A one-dimensional atom ABC with contact forces

The real line holds one particle A of mass 5 and charge −1, one particle B of mass 1 and charge −1 and a fixed centre C of charge 2. H = Σpᵢ²/2mᵢ + Σgᵢⱼδ(xᵢ − xⱼ) over three pairs (ħ = 1), with the charges' products g(AB) = 1, g(AC) = −2 and g(BC) = −2. Is ABC stable, and where is the bottom E of its spectrum?

Decimal bounds, including those on the margin of stability, are rounded outwards (lower ones down, upper ones up). Percentages come from the printed bounds.

A pair of reduced mass μ has the cusp exp(−κ|x|), with κ = −μg: κ(AB) = −1 × 5/6 = −5/6, κ(AC) = 2 × 5 = 10 and κ(BC) = 2 × 1 = 2. So AC is bound at −½ × 10 × 2 = −10 and BC is bound at −½ × 2 × 2 = −2.

Share each particle's kinetic energy equally among its attractive pairs (one for A, one for B), which then have reduced masses μ(AC) = 5 and μ(BC) = 1. Dropping the AB repulsion leaves E ≥ −Σμg²/2 = −12.

Barta: E is at least the least Hψ/ψ of any positive ψ. The product ψ of the three cusps cancels every δ, and decays in each gap at the rate a = Σκ of the pairs spanning it. With vᵢ = −∂ᵢ ln ψ/mᵢ, the three orderings up to reflection have
ordering | a | v | Hψ/ψ = −Σ½mv² | probability
ABC | 55/6, 12 | −11/6, −17/6, 0 | −605/72 − 289/72 = −149/12 | 7/134
ACB | 55/6, 7/6 | −11/6, 0, 7/6 | −605/72 − 49/72 = −109/12 | 36/67
BAC | 7/6, 12 | −7/6, −13/6, 0 | −49/72 − 845/72 = −149/12 | 55/134
The least value, in ABC and BAC, proves E ≥ −149/12 ≥ −12.4167. The probabilities go as 1/Πa, and averaging gives E ≤ −8543/804 ≤ −10.6256.

The v need not be a gradient. Squaring ∂ᵢ + mᵢvᵢ proves E ≥ −max Σ½mv² whenever the separation speeds of two neighbours, before and after their exchange, add up to at least −2g: −2 for AB, 4 for AC and 4 for BC. The centre C keeps v = 0. The optimum rounds to this, with v reversed and negated in mirror images.
ordering | v | Σ½mv²
ABC | −1.67, −2.73, 0 | 10.6987
ACB | −1.99, 0, 1.27 | 10.7067
BAC | −1.07, −2.01, 0 | 10.6727
In ACB, for instance, AC has 1.99 + 2.01 = 4 with CAB and CB has 1.27 + 2.73 = 4 with ABC. Hence E ≥ −10.7067.

For an upper bound, let the rate in a gap depend freely on the two groups that it separates: a = 9.5 for A–BC, 1.2 for B–AC and 11.6 for C–AB.
ordering | probability | v | Σ½mv² | contacts Σga
ABC | 0.0538 | −1.9, −2.1, 0 | 11.23 | 9.5 − 23.2 = −13.7
ACB | 0.5202 | −1.9, 0, 1.2 | 9.745 | −19 − 2.4 = −21.4
BAC | 0.4260 | −1.2, −2.08, 0 | 11.54 | 1.2 − 23.2 = −22
The unrounded entries give E ≤ −10.6533, and sums of 3, 8 and 24 such functions give −10.6632, −10.6725 and −10.6739 (0.59 s).

Against E ≤ −10.6739, relative gaps are 12% for shared kinetic energy, 16% for Barta and 0.16% for the unrounded v, whose bound is −10.6912 (9 ms). Dropping the AB repulsion lowers that to −12.000. Uncertified, the optimum's multipliers (and the trial state) give probability 0.498 (0.508) to ACB, 0.445 (0.438) to BAC and 0.057 (0.054) to ABC, while ⟨δ⟩ is 0.95 (0.98) for AB, 9.90 (9.91) for AC and 1.27 (1.25) for BC.

Thresholds are −10 for B + AC, −2 for A + BC and 0 for C + AB. So ABC is stable, by at least 0.6739 and at most 0.6912, against B + AC.